21 free fermions in a polyomino of 14 squares

· · A · ·
B C D · ·
E F G H I
J K L M N

A to N are unit squares. Spinless fermions fill the lowest 21 levels λₙ of the continuum −∇² in their union, which has hard walls. Bound each level and the total energy. Do these levels obey Pólya's conjecture?

Bounds are rounded outwards (lower ones down, upper ones up), and the levels' ratios to Pólya's bound are rounded down. Gaps and percentages come from the printed bounds.

With area 14, the Li–Yau bound on the sum is 2π×21²/14 ≥ 197.9. Cutting the region into rectangles, and freeing each side that isn't entirely wall, lowers every level. A rectangle's levels are π² times the sum of (half-waves/length)² along x and y:

piece | size | hard on | levels/π²
A | 1×1 | left, right, top | 1 + (1/2)² = 5/4; too high: 1 + (3/2)² = 13/4
BCDEFGJKL | 3×3 | left, bottom | (1/6)² + (1/6)² = 1/18; (1/6)² + (1/2)² = 5/18; (1/2)² + (1/6)² = 5/18; (1/2)² + (1/2)² = 1/2; (1/6)² + (5/6)² = 13/18; (5/6)² + (1/6)² = 13/18; (1/2)² + (5/6)² = 17/18; (5/6)² + (1/2)² = 17/18; (1/6)² + (7/6)² = 25/18; (5/6)² + (5/6)² = 25/18; (7/6)² + (1/6)² = 25/18; (1/2)² + (7/6)² = 29/18; (7/6)² + (1/2)² = 29/18; (5/6)² + (7/6)² = 37/18; (7/6)² + (5/6)² = 37/18; too high: (1/6)² + (3/2)² = 41/18
HIMN | 2×2 | right, bottom, top | (1/4)² + (1/2)² = 5/16; (3/4)² + (1/2)² = 13/16; (1/4)² + 1 = 17/16; (3/4)² + 1 = 25/16; (5/4)² + (1/2)² = 29/16; too high: (1/4)² + (3/2)² = 37/16

Hard partitions raise every level:

piece | size | levels/π²
A | 1×1 | 1 + 1 = 2; too high: 1 + 2² = 5
BCDEFGJKL | 3×3 | (1/3)² + (1/3)² = 2/9; (1/3)² + (2/3)² = 5/9; (2/3)² + (1/3)² = 5/9; (2/3)² + (2/3)² = 8/9; (1/3)² + 1 = 10/9; 1 + (1/3)² = 10/9; (2/3)² + 1 = 13/9; 1 + (2/3)² = 13/9; (1/3)² + (4/3)² = 17/9; (4/3)² + (1/3)² = 17/9; 1 + 1 = 2; (2/3)² + (4/3)² = 20/9; (4/3)² + (2/3)² = 20/9; 1 + (4/3)² = 25/9; (4/3)² + 1 = 25/9; too high: (1/3)² + (5/3)² = 26/9
HIMN | 2×2 | (1/2)² + (1/2)² = 1/2; (1/2)² + 1 = 5/4; 1 + (1/2)² = 5/4; 1 + 1 = 2; (1/2)² + (3/2)² = 5/2; (3/2)² + (1/2)² = 5/2; too high: 1 + (3/2)² = 13/4

Crouzeix–Raviart levels μₙ on triangles of diameter at most h give 1/λₙ ≤ 1/μₙ + (0.1893h)² (Liu). This proves λ₂₅ ≥ 27.8, which lets the Lehmann–Goerisch method turn 24 piecewise polynomial Ritz functions into lower bounds. Level by level, there are four lower bounds and two upper ones:

n | ≥ cut | ≥ enclosing 5×4 box | ≥ Liu | ≥ Lehmann | ≤ Ritz | ≤ partitioned
1 | 0.54 | 1.01 | 1.87 | 1.8879 | 1.8880 | 2.20
2 | 2.74 | 2.19 | 3.44 | 3.4628 | 3.4629 | 4.94
3 | 2.74 | 2.86 | 5.13 | 5.1665 | 5.1666 | 5.49
4 | 3.08 | 4.04 | 5.27 | 5.3054 | 5.3055 | 5.49
5 | 4.93 | 4.16 | 7.49 | 7.5526 | 7.5527 | 8.78
6 | 7.12 | 5.94 | 8.63 | 8.7243 | 8.7244 | 10.97
7 | 7.12 | 6.02 | 9.80 | 9.9198 | 9.9200 | 10.97
8 | 8.01 | 6.93 | 10.93 | 11.0406 | 11.0407 | 12.34
9 | 9.32 | 7.13 | 11.48 | 11.5987 | 11.5989 | 12.34
10 | 9.32 | 8.78 | 12.36 | 12.5228 | 12.5230 | 14.26
11 | 10.48 | 9.10 | 13.20 | 13.3785 | 13.3786 | 14.26
12 | 12.33 | 10.26 | 15.01 | 15.2251 | 15.2253 | 18.65
13 | 13.70 | 10.48 | 15.76 | 16.0072 | 16.0074 | 18.65
14 | 13.70 | 11.44 | 16.44 | 16.6924 | 16.6927 | 19.74
15 | 13.70 | 11.86 | 18.29 | 18.5669 | 18.5677 | 19.74
16 | 15.42 | 12.33 | 19.35 | 19.7391 | 19.7393 | 19.74
17 | 15.90 | 13.42 | 19.63 | 19.9743 | 19.9754 | 21.94
18 | 15.90 | 14.82 | 20.69 | 21.0913 | 21.0928 | 21.94
19 | 17.88 | 15.42 | 21.67 | 22.0925 | 22.0953 | 24.68
20 | 20.28 | 15.81 | 23.24 | 23.6842 | 23.6906 | 24.68
21 | 20.28 | 16.18 | 23.90 | 24.4615 | 24.4652 | 27.42

Below, bracketing sums the cut and partitioned columns, and the finer Liu row and the last row sum theirs. The other rows are separate runs. Rows with a polynomial degree use Lehmann–Goerisch and Ritz, on meshes that are plain or graded towards the re-entrant corners. Liu's totals are compared with the last upper bound.

method | size | total ≥ | total ≤ | gap/upper | time
bracketing | 3 and 3 pieces | 224 | 320 | 30% | –
Liu, h = 0.50 | 318 edges | 231.1 | – | 20% | 50 ms
Liu, h = 0.13 | 5304 edges | 283.5 | – | 1.6% | 0.8 s
degree 2 | 95 functions | no bound, as Ritz value 24 is 32.91 | 315.4 | – | 9 ms
degree 3 | 226 functions | no bound, as Ritz value 24 is 27.92 | 290.1 | – | 20 ms
degree 3, graded | 430 functions | no bound, as Ritz value 24 is 27.84 | 289.6 | – | 30 ms
degree 5, graded | 1816 functions | 288.094 | 288.113 | 0.0066% | 0.2 s

Pólya's λₙ ≥ 4πn/14 holds for all 21: in order, the levels are at least 2.10, 1.92, 1.91, 1.47, 1.68, 1.61, 1.57, 1.53, 1.43, 1.39, 1.35, 1.41, 1.37, 1.32, 1.37, 1.37, 1.30, 1.30, 1.29, 1.31, 1.29 times as high. Summed, it would give 207.3, or 72% of the last upper bound.